Anticommutation bounds for Ising bonds with mixed axes on a triakis tetrahedron

With Pauli matrices X, Y, Z on 8 sites, H is the sum of
−XᵢXⱼ on i–j = 1–4, 1–7, 3–4, 3–6, 4–6, 4–7, 6–7, 6–8, 7–8
−3ZᵢZⱼ on i–j = 2–4, 2–6, 2–7
−3YᵢYⱼ on i–j = 1–2, 2–3, 2–8, 4–5, 5–6, 5–7
Bound its lowest eigenvalue E₀.

Bounds, including those on the stars' eigenvalues, are rounded outwards (lower ones down, upper ones up). Percentages come from the printed bounds.

The 18 terms alone give E₀ ≥ −9×1 − 9×3 = −36. If strings P anticommute in pairs, (Σ cP)² = Σ c². Split H into such groups, and add up their minima:
  −X₁X₄ − 3Y₄Y₅ ≥ −√10
  −X₁X₇ − 3Y₁Y₂ ≥ −√10
  −X₃X₄ − 3Z₂Z₄ − 3Y₂Y₃ ≥ −√19
  −X₃X₆ ≥ −1
  −X₄X₆ ≥ −1
  −X₄X₇ ≥ −1
  −X₆X₇ − 3Z₂Z₇ − 3Y₅Y₇ ≥ −√19
  −X₆X₈ − 3Z₂Z₆ − 3Y₅Y₆ ≥ −√19
  −X₇X₈ − 3Y₂Y₈ ≥ −√10
So E₀ ≥ −3×√10 − 3×√19 − 3×1 ≥ −25.564.

Halving some terms between two groups does better:
  −X₁X₄ − 1.5Z₂Z₄ − 3Y₁Y₂ ≥ −3.5
  −X₁X₇ − 1.5Z₂Z₇ − 3Y₅Y₇ ≥ −3.5
  −X₃X₄ − 1.5Z₂Z₄ − 3Y₂Y₃ ≥ −3.5
  −X₃X₆ − 1.5Z₂Z₆ − 1.5Y₅Y₆ ≥ −√5.5
  −X₄X₆ − 1.5Y₄Y₅ ≥ −√3.25
  −X₄X₇ − 1.5Y₄Y₅ ≥ −√3.25
  −X₆X₇ − 1.5Y₅Y₆ ≥ −√3.25
  −X₆X₈ − 1.5Z₂Z₆ − 1.5Y₂Y₈ ≥ −√5.5
  −X₇X₈ − 1.5Z₂Z₇ − 1.5Y₂Y₈ ≥ −√5.5
So E₀ ≥ −3×3.5 − 3×√5.5 − 3×√3.25 ≥ −22.944.

Or split H into stars, each with half of each of one site's bonds. Their lowest eigenvalues are at least −1.803 for {1,3,8}, −6.364 for {2}, −2.916 for {4,6,7} and −4.5 for {5}, so E₀ ≥ −25.021.

From above, take a stabilizer state with Y₁Y₂ = Y₂Y₃ = Y₂Y₈ = Y₄Y₅ = Y₅Y₆ = Y₅Y₇ = +1. The other 12 terms average 0, as each anticommutes with one of these (X₁X₄ with Y₁Y₂, X₁X₇ with Y₁Y₂, X₃X₄ with Y₂Y₃, X₃X₆ with Y₂Y₃, X₄X₆ with Y₄Y₅, X₄X₇ with Y₄Y₅, X₆X₇ with Y₅Y₆, X₆X₈ with Y₂Y₈, …). So E₀ ≤ −6×3 = −18.

Diagonalization certifies −19.90155 ≤ E₀ ≤ −19.90154. Relative to that upper bound, the groups are 15% off, the stars 26% and the stabilizer state 9.6%. A moment bound minimizes ⟨H⟩ requiring only ⟨O†O⟩ ≥ 0, for O in the span of 1 and:
  the 24 single Paulis (11 moments after symmetry): no gain over −36
  the 18 terms, knowing only which anticommute (Lovász): E₀ ≥ −22.046, 11% off
  the terms, with their true products (26 moments): E₀ ≥ −21.636, 8.7% off
  + all strings on a site or bond (92 moments, 0.1 s): E₀ ≥ −20.488, 2.9% off
  + products of touching terms (120 moments, 0.2 s): E₀ ≥ −19.9104, 0.045% off
  + products of any two terms (186 moments, 0.7 s): E₀ ≥ −19.90155, <0.001% off

Uncertified means of each type of term:
term | Lovász | last relaxation | a ground state
XX | 0.408 | 0.230 | 0.230
ZZ | 0.408 | 0.221 | 0.221
YY | 0.816 | 0.881 | 0.881